How small can the radium atom be?

The radium atom has 88 electrons and a fixed nucleus, with H = Σᵢ(−½∇ᵢ² − 88/rᵢ) + W (continuum, nonrelativistic, atomic units), where W sums 1/rᵢⱼ over 3828 pairs. What do bounds on energies prove about ⟨Σrᵢ⟩, ⟨Σrᵢ²⟩ and ⟨Σ1/rᵢ²⟩ in an exact ground state, of energy E?

Bounds are rounded outwards (lower ones down, upper ones up), as are the two percentages that pin ⟨Σ1/rᵢ²⟩. The gap and percentages come from the printed numbers.

The Hartree–Fock determinant [Rn] 7s² ¹S gives E ≤ −23094. So for an observable A and any number t, a lower bound L on H + tA gives, in the ground state, t⟨A⟩ ≥ L − E ≥ L + 23094. Smearing the 88 electrons to Gaussians of width s lowers their repulsion, and their difference from a screening charge (charges q shaped like exp(−r²/a²)) has a positive Coulomb energy. Dropping that square gives Onsager's inequality W ≥ Σᵢu(rᵢ) − D, with u(r) = maxₛ[Σq erf(r/√(a² + s²))/r − 1/(√(2π)s)] and D = ΣΣqq′/√(π(a² + a′²)). That leaves independent electrons, whose lowest levels we add up. At t = 0, (q, a) = (4, 0.025), (16.3, 0.094), (38.6, 0.3), (26.9, 1) gives D ≤ 8982.52 (the unrounded sum of self-energies near 255, 1128, 1981, 289 and cross terms near 756, 579, 121, 2258, 493, 1122). At a few radii, with one term for each Gaussian and the smeared electron's self-energy last, adding the terms as rounded:

r | best s | u(r) | screened charge 88 − ru
0.01 | 0.012 | 156 + 193 + 145 + 30 − 33 = 491 | 83.1
0.03 | 0.017 | 112 + 186 + 144 + 30 − 23 = 449 | 74.5
0.1 | 0.036 | 39.9 + 136.9 + 139.1 + 30.2 − 11.1 = 335.0 | 54.5
0.3 | 0.086 | 13.3 + 54.3 + 106.3 + 29.4 − 4.6 = 198.7 | 28.4
1 | 0.31 | 4.00 + 16.30 + 38.56 + 22.15 − 1.29 = 79.72 | 8.3
3 | 1.2 | 1.33 + 5.43 + 12.86 + 8.91 − 0.33 = 28.20 | 3.4
10 | 4.2 | 0.400 + 1.629 + 3.857 + 2.687 − 0.095 = 8.478 | 3.2

Lower bounds on the filled levels of −½∇² − 88/r + u are 1s² −3395.23, 2s² −587.81, 2p⁶ −569.55, 3s² −147.27, 3p⁶ −138.00, 3d¹⁰ −120.24, 4s² −36.60, 4p⁶ −32.32, 4d¹⁰ −24.26, 4f¹⁴ −13.12, 5s² −8.10, 5p⁶ −6.46, 5d¹⁰ −3.59, 6s² −1.53, 6p⁶ −1.14, 6d² −0.62, so E ≥ −14503.72 − 8982.52 ≥ −23487. That gap, 393 or 1.7% of the upper bound's size, gets divided by t, so t can't be small, while a large t distorts the atom.

The virial theorem puts the kinetic energy at T ≤ 23487. Hardy's inequality gives ⟨Σ1/rᵢ²⟩ ≤ 8T ≤ 187896. Filling oscillator shells, 2 × 1.5 + 6 × 2.5 + 12 × 3.5 + 20 × 4.5 + 30 × 5.5 + 18 × 6.5 = 432, gives ⟨Σrᵢ²⟩ ≥ 432²/2T ≥ 3. Filling hydrogenic ones gives ⟨Σ1/rᵢ⟩ ≤ 2√((2/2 + 8/8 + 18/18 + 32/32 + 28/50)T) ≤ 655, so ⟨Σrᵢ⟩ ≥ 88²/655 ≥ 11.8. Adding tA to the one-electron potential, and refitting the screening, gives, around the best t:

A | t | L | ⟨A⟩
Σ1/rᵢ² | −0.02 | −24389 | ≤ 64750
Σ1/rᵢ² | −0.05 | −26149 | ≤ 61100
Σ1/rᵢ² | −0.1 | −31917 | ≤ 88230
Σ1/rᵢ² | 0.03 | −22386 | ≥ 23600
Σ1/rᵢ² | 0.07 | −21225 | ≥ 26700
Σ1/rᵢ² | 0.15 | −19514 | ≥ 23866
Σrᵢ | 50 | −21653 | ≥ 28.8
Σrᵢ | 100 | −20113 | ≥ 29.8
Σrᵢ | 200 | −17359 | ≥ 28.6
Σrᵢ² | 30 | −22750 | ≥ 11
Σrᵢ² | 70 | −22078 | ≥ 14
Σrᵢ² | 150 | −21015 | ≥ 13

With the term 70r², (q, a) = (2.4, 0.019), (9.9, 0.064), (25.3, 0.18), (50.3, 0.45) gives D ≤ 11154.57 and, per electron, the lower bounds 1s² −3353.93, 2s² −548.94, 2p⁶ −530.44, 3s² −110.99, 3p⁶ −101.62, 3d¹⁰ −83.49, 4s² −1.07, 4p⁶ 3.24, 4d¹⁰ 11.39, 4f¹⁴ 22.48, 5s² 39.48, 5p⁶ 41.66, 5d¹⁰ 45.58, 5f¹⁰ 50.13, so H + tA ≥ −10923.04 − 11154.57 ≥ −22078. Hence ⟨Σrᵢ²⟩ ≥ (−22078 + 23094)/70 ≥ 14. Compared with t = 0, this filling has 10 more in 5f, with 2 fewer in 6s, 6 fewer in 6p and 2 fewer in 6d.

With the term 100r, (q, a) = (2.4, 0.019), (10, 0.064), (27.1, 0.18), (48.3, 0.44) gives D ≤ 11528.57 and, per electron, the lower bounds 1s² −3341.63, 2s² −532.76, 2p⁶ −514.98, 3s² −89.20, 3p⁶ −80.28, 3d¹⁰ −63.21, 4s² 27.86, 4p⁶ 32.03, 4d¹⁰ 39.83, 4f¹⁴ 50.16, 5s² 72.42, 5p⁶ 74.50, 5d¹⁰ 78.21, 5f¹⁰ 82.49, so H + tA ≥ −8583.56 − 11528.57 ≥ −20113. Hence ⟨Σrᵢ⟩ ≥ (−20113 + 23094)/100 ≥ 29.8.

The term −0.05/r² lowers the effective l of s states to √(¼ − 0.1) − ½ = −0.11. Then (q, a) = (3.6, 0.021), (15.9, 0.087), (38.7, 0.29), (27.4, 0.97) gives D ≤ 9131.48 and, per electron, the lower bounds 1s² −4417.90, 2s² −689.99, 2p⁶ −593.55, 3s² −169.78, 3p⁶ −142.89, 3d¹⁰ −121.97, 4s² −42.42, 4p⁶ −33.45, 4d¹⁰ −24.55, 4f¹⁴ −13.11, 5s² −9.59, 5p⁶ −6.74, 5d¹⁰ −3.67, 6s² −1.84, 6p⁶ −1.24, 7s² −0.70, so H + tA ≥ −17017.10 − 9131.48 ≥ −26149. Hence ⟨Σ1/rᵢ²⟩ ≤ (−26149 + 23094)/(−0.05) ≤ 61100.

For comparison, per electron in the determinant's (not canonical) orbitals:

subshell | ⟨1/r²⟩ | ⟨r⟩ | ⟨r²⟩
1s | 15325 | 0.0172 | 0.000395
2s | 1732 | 0.0720 | 0.00608
2p | 579 | 0.0608 | 0.00447
3s | 403 | 0.180 | 0.0368
3p | 135 | 0.171 | 0.0337
3d | 78.9 | 0.148 | 0.0256
4s | 107 | 0.387 | 0.169
4p | 35.6 | 0.388 | 0.170
4d | 19.8 | 0.387 | 0.171
4f | 11.9 | 0.380 | 0.169
5s | 25.7 | 0.820 | 0.749
5p | 8.26 | 0.862 | 0.831
5d | 3.92 | 0.985 | 1.10
6s | 4.43 | 1.89 | 3.99
6p | 1.29 | 2.15 | 5.21
7s | 0.356 | 5.58 | 35.1
sum over all 88 | 40943 | 60.2 | 133

So ⟨Σ1/rᵢ²⟩, of which 1s supplies 75%, is pinned between 65% and 150% of the determinant's value. The bound on ⟨Σrᵢ⟩ reaches 50% (from T alone, 20%), and that on ⟨Σrᵢ²⟩, of which 7s supplies 53%, reaches 11% (from T alone, 2.3%). Neither gets an upper bound, since for t < 0 the energy is unbounded below.